The best order of 6 unequal ions in a linear harmonic trap

6 classical particles move on the x axis: 3 of kind A (charge q = 1, trap energy 0.5x²), 1 of kind B (charge q = 2, trap energy x²) and 2 of kind C (charge q = 2, trap energy 2x²). A pair at distance r adds qq′/r. Find the order in the ground state, and enclose its energy E₀.

Bounds, including the cost of other orders, are rounded outwards (lower ones down, upper ones up) after allowing for numerical error, which can move even a round value, and the closest rival's energy is rounded down and its slack up. Percentages come from the printed bounds.

Clusters first. Write each trap energy as kx²/2. The k total 13, so Lagrange's identity bounds the trap energy below by Σ_pairs kk′r²/26, and each pair can be minimized alone.
pair | number | energy | best r | minimum
AA | 3 | (1/26)r² + 1/r | 2.351 | 0.6379
AB | 3 | (1/13)r² + 2/r | 2.351 | 1.2759
AC | 6 | (2/13)r² + 2/r | 1.866 | 1.6075
BC | 2 | (4/13)r² + 4/r | 1.866 | 3.2150
CC | 1 | (8/13)r² + 4/r | 1.481 | 4.0506
So E₀ ≥ 25.86. The sum of a triple's three such pair energies has the minimum (certified as below) AAA 2.135 (×1), ABA 3.478 (×3), ACA 3.981 (×6), ACB 6.329 (×6), ACC 7.705 (×3), BCC 11.290 (×1). Each pair lies in 4 triples, and dividing the total by 4 gives E₀ ≥ 27.20. The 15 clusters of 4, divided by 6, give 28.82. The 6 clusters of 5, divided by 4, give 30.22.

In a fixed order each pair energy is convex in x′ − x, so it lies above its tangent at trial positions, a constant force qq′/r². The particles then decouple. With G the net force on one from the others, minimizing kx²/2 − Gx gives E ≥ E_trial − Σ (kx − G)²/(2k) for that whole order. Take AACCBA at −2.45, −1.6, −0.65, 0.32, 1.42, 2.49. For each later particle, a row gives the distance, the pair energy and the force on that particle.
A₁ | 0.85, 1.17647, 1.384 | 1.8, 1.11111, 0.617 | 2.77, 0.72202, 0.261 | 3.87, 0.5168, 0.134 | 4.94, 0.20243, 0.041
A₂ | 0.95, 2.10526, 2.216 | 1.92, 1.04167, 0.543 | 3.02, 0.66225, 0.219 | 4.09, 0.2445, 0.06
C₃ | 0.97, 4.12371, 4.251 | 2.07, 1.93237, 0.934 | 3.14, 0.63694, 0.203
C₄ | 1.1, 3.63636, 3.306 | 2.17, 0.92166, 0.425
B₅ | 1.07, 1.86916, 1.747
particle | G | kx | slack
A₁ | −2.437 | −2.45 | 8.5×10⁻⁵
A₂ | −1.654 | −1.6 | 0.0015
C₃ | −2.555 | −2.6 | 0.00025
C₄ | 1.324 | 1.28 | 0.00024
B₅ | 2.846 | 2.84 | 9.0×10⁻⁶
A₆ | 2.476 | 2.49 | 9.8×10⁻⁵
The rows' pair energies sum to 3.72883 + 4.05368 + 6.69302 + 4.55802 + 1.86916, and the trap adds 10.44750. The minimum for AACCBA is therefore in [31.3480, 31.3503].

trial for AACCBA | lower | upper | gap/E₀
equal spacing 1 from −2.6, matched to the equilibrium | 30.80 | 31.50 | 2.2%
equilibrium rounded to 0.1 | 31.04 | 31.40 | 1.1%
equilibrium rounded to 0.01 | 31.3480 | 31.3503 | 0.0073%
equilibrium rounded to 0.001 | 31.349899 | 31.349918 | 6.1×10⁻⁵%
Measured from the final upper bound, the cluster bounds leave 18%, 13%, 8.1% and 3.6%.

The closest rival, AACCAB, taken at −2.45, −1.61, −0.65, 0.31, 1.18, 2.12, has the unbalanced forces −0.019, 0.042, −0.071, 0.042, 0.0005, 0.005, so it can't go below its energy less its slack, 31.624 − 0.002 = 31.622. Certifying all 30 orders (up to reflection) at their equilibria, in interval arithmetic, took 0.04 s. The table has the lowest 14 and the highest two.
rank | order | spacings | E, at least
1 | AACCBA | 0.85, 0.96, 0.97, 1.10, 1.07 | 31.349915
2 | AACCAB | 0.84, 0.95, 0.96, 0.87, 0.94 | 31.623
3 | AAACCB | 0.81, 0.70, 0.85, 0.97, 1.24 | 31.722
4 | AABCCA | 0.81, 0.89, 1.01, 0.98, 1.17 | 32.179
5 | ABACCA | 1.04, 0.84, 0.80, 0.97, 1.17 | 32.327
6 | AACACB | 0.84, 0.94, 0.75, 0.76, 1.22 | 32.36
7 | ABCACA | 1.06, 1.08, 0.76, 0.75, 1.15 | 32.57
8 | ACCAAB | 1.17, 0.97, 0.79, 0.64, 0.90 | 32.65
9 | ACACAB | 1.15, 0.75, 0.76, 0.86, 0.93 | 32.85
10 | AACBCA | 0.84, 0.94, 0.94, 0.94, 1.15 | 32.89
11 | ACAACB | 1.13, 0.73, 0.57, 0.73, 1.21 | 33.70
12 | AABCAC | 0.81, 0.88, 0.99, 0.78, 0.76 | 34.13
13 | ACABCA | 1.13, 0.73, 0.74, 0.92, 1.14 | 34.22
14 | AAACBC | 0.80, 0.69, 0.84, 0.95, 0.95 | 34.23
29 | CAABAC | 0.71, 0.56, 0.71, 0.72, 0.72 | 38.55
30 | CAAABC | 0.70, 0.55, 0.55, 0.71, 0.90 | 38.62
The first equilibrium's energy is at most 31.349916. So 31.349915 ≤ E₀ ≤ 31.349916, and the ground state is AACCBA. Any inequivalent order costs at least 0.27 more, about 0.86% of E₀.